He⁺ in a spherical cavity with a screening cloud: local-energy bounds

In atomic units, H = −½∇² − 2/r + 1.5 − ½r² acts in the 3D continuum region r < 1, with ψ = 0 at r = 1. The terms after the first two are the potential of a uniform cloud of charge −1 that fills the ball. Bound E, the second level with ℓ = 1, from both sides. Levels are counted within that sector.

Bounds, including intermediate ones, are rounded outwards (lower ones down, upper ones up). Gaps and shortfalls come from the printed numbers.

The terms 1.5 − ½r² are at least 1. Removing the wall at r = 1 lowers every level, to the Coulomb level n = 1 + 2 = 3, so E ≥ −2²/(2·3²) + 1 ≥ 0.7777. A share 0.13 of the kinetic energy holds −2/r above its level n = 2, −0.5/0.13. The other 0.87 sees the empty cavity, whose second level exceeds 29.83, so E ≥ 0.87·29.83 − 0.5/0.13 + 1 ≥ 23.10. The tangent 2/r ≤ (11/32)/r² + 32/11 turns the empty cavity's Bessel order 3/2 into 5/4. That function's second positive zero exceeds 7.372, so E ≥ 7.372²/2 − 32/11 + 1 ≥ 25.26.

Put r = x and write the radial function as r f(x). On 0 < x < 1,
  Hf = [−x f″ − 4f′ − (4 − 3x + x³)f]/(2x).
The boundary condition is f(1) = 0. Any such f with one simple node and a bounded local energy e = Hf/f is the second eigenfunction of H − e, with eigenvalue 0, so E lies between the extremes of e. The node is put at x = 13/23. For e to stay finite, f needs f′(0) = −f(0) (the cusp), f″(1) = −4f′(1) and f″(13/23) = −(92/13)f′(13/23).

The simplest choice is f = 3302091 − 3302091x − 23594506x² + 52307154x³ − 38010881x⁴ + 9298233x⁵ = (1 − x)(13 − 23x)(254007 + 449397x − 1019875x² + 404271x³). Then e = (19927669 − 10743149x − 4930716x² + 763416x³ + 1019875x⁴ − 404271x⁵)/(508014 + 898794x − 2039750x² + 808542x³), which is least near x = 0.55 and greatest at x = 0, so 24.4 ≤ E ≤ 39.3.

Degree 10 allows:
  f = (1 − x)(13 − 23x)(7605 + 13455x − 11072x² − 25760x³ + 6206x⁴ + 24693x⁵ − 8962x⁶ − 6332x⁷ + 2967x⁸) = 98865 − 98865x − 453401x² + 373177x³ + 753382x⁴ − 494887x⁵ − 862716x⁶ + 808255x⁷ + 60397x⁸ − 252448x⁹ + 68241x¹⁰,
  f′ = −98865 − 906802x + 1119531x² + 3013528x³ − 2474435x⁴ − 5176296x⁵ + 5657785x⁶ + 483176x⁷ − 2272032x⁸ + 682410x⁹,
  f″ = −906802 + 2239062x + 9040584x² − 9897740x³ − 25881480x⁴ + 33946710x⁵ + 3382232x⁶ − 18176256x⁷ + 6141690x⁸,
  2x·Hf = 5226065x − 5200177x² − 24046472x³ + 18000348x⁴ + 51279759x⁵ − 54984824x⁶ − 11889486x⁷ + 29942448x⁸ − 6817631x⁹ − 1838563x¹⁰ + 144326x¹¹ + 252448x¹² − 68241x¹³,
  e = (402005 + 713231x − 585867x² − 1499629x³ + 828312x⁴ + 717375x⁵ − 393474x⁶ − 55557x⁷ + 17863x⁸ + 6332x⁹ − 2967x¹⁰)/(15210 + 26910x − 22144x² − 51520x³ + 12412x⁴ + 49386x⁵ − 17924x⁶ − 12664x⁷ + 5934x⁸).
Expand both polynomials in x^j(1 − x)^(10 − j):
j | numerator | denominator | ratio
0 | 402005 | 15210 | 26.4303
1 | 4733281 | 179010 | 26.4414
2 | 23923437 | 904496 | 26.4495
3 | 67730351 | 2565288 | 26.4026
4 | 118259087 | 4486280 | 26.3602
5 | 132558852 | 5025454 | 26.3775
6 | 96408532 | 3646666 | 26.4374
7 | 44966974 | 1700116 | 26.4494
8 | 12958834 | 491696 | 26.3554
9 | 2113028 | 80080 | 26.3865
10 | 147624 | 5600 | 26.3614
The denominators are positive, so f has no other zero and e is a weighted mean of the ratios. Rows 8 and 2, rounded outwards, prove 26.3553 ≤ E ≤ 26.4495. Subdivision sharpens that to 26.3614 ≤ E ≤ 26.4364, with e least at x = 1.

The next level in the sector is Δ ≈ 29.0 higher. Polynomials that share a numerical solution's node, near x = 0.5653, are fitted to flatten e about its energy. Checked exactly, they give:
degree | lower | upper | gap/Δ | seconds
7 | 25.99 | 26.84 | 0.029 | 0.01
9 | 26.384 | 26.419 | 0.0012 | 0.02
11 | 26.40252 | 26.40329 | 2.7e-5 | 0.02
13 | 26.402907 | 26.402921 | 4.8e-7 | 0.04

At E ≈ 26.40 the eigenfunction's series begins 1 − x − 4.58x² + 3.78x³ + 7.57x⁴ − 5.44x⁵, and f/98865 begins 1 − x − 4.59x² + 3.77x³ + 7.62x⁴ − 5.01x⁵. The printed f of degree 10 has ⟨r⟩ ≈ 0.5361, against 0.5361 for the eigenfunction (both uncertified). Its bounds are 0.0026 Δ apart, while its mean energy is only 9.8e-8 Δ above E (from unrounded values). With the node held at 13/23, the fit of degree 13 gives only 26.396 ≤ E ≤ 26.409, a gap of 4.5e-4 Δ. The comparison bounds fall short of the best upper bound by 0.88 Δ (free atom), 0.11 Δ (shared kinetic energy) and 0.039 Δ (inverse-square tangent).

Local-energy bounds on the same level with ∂ψ/∂r = −σψ at r = 1:
σ | lower | upper
0 | 14.628 | 14.629
1 | 15.705 | 15.706
10 | 21.787 | 21.788
∞ (ψ = 0) | 26.402 | 26.403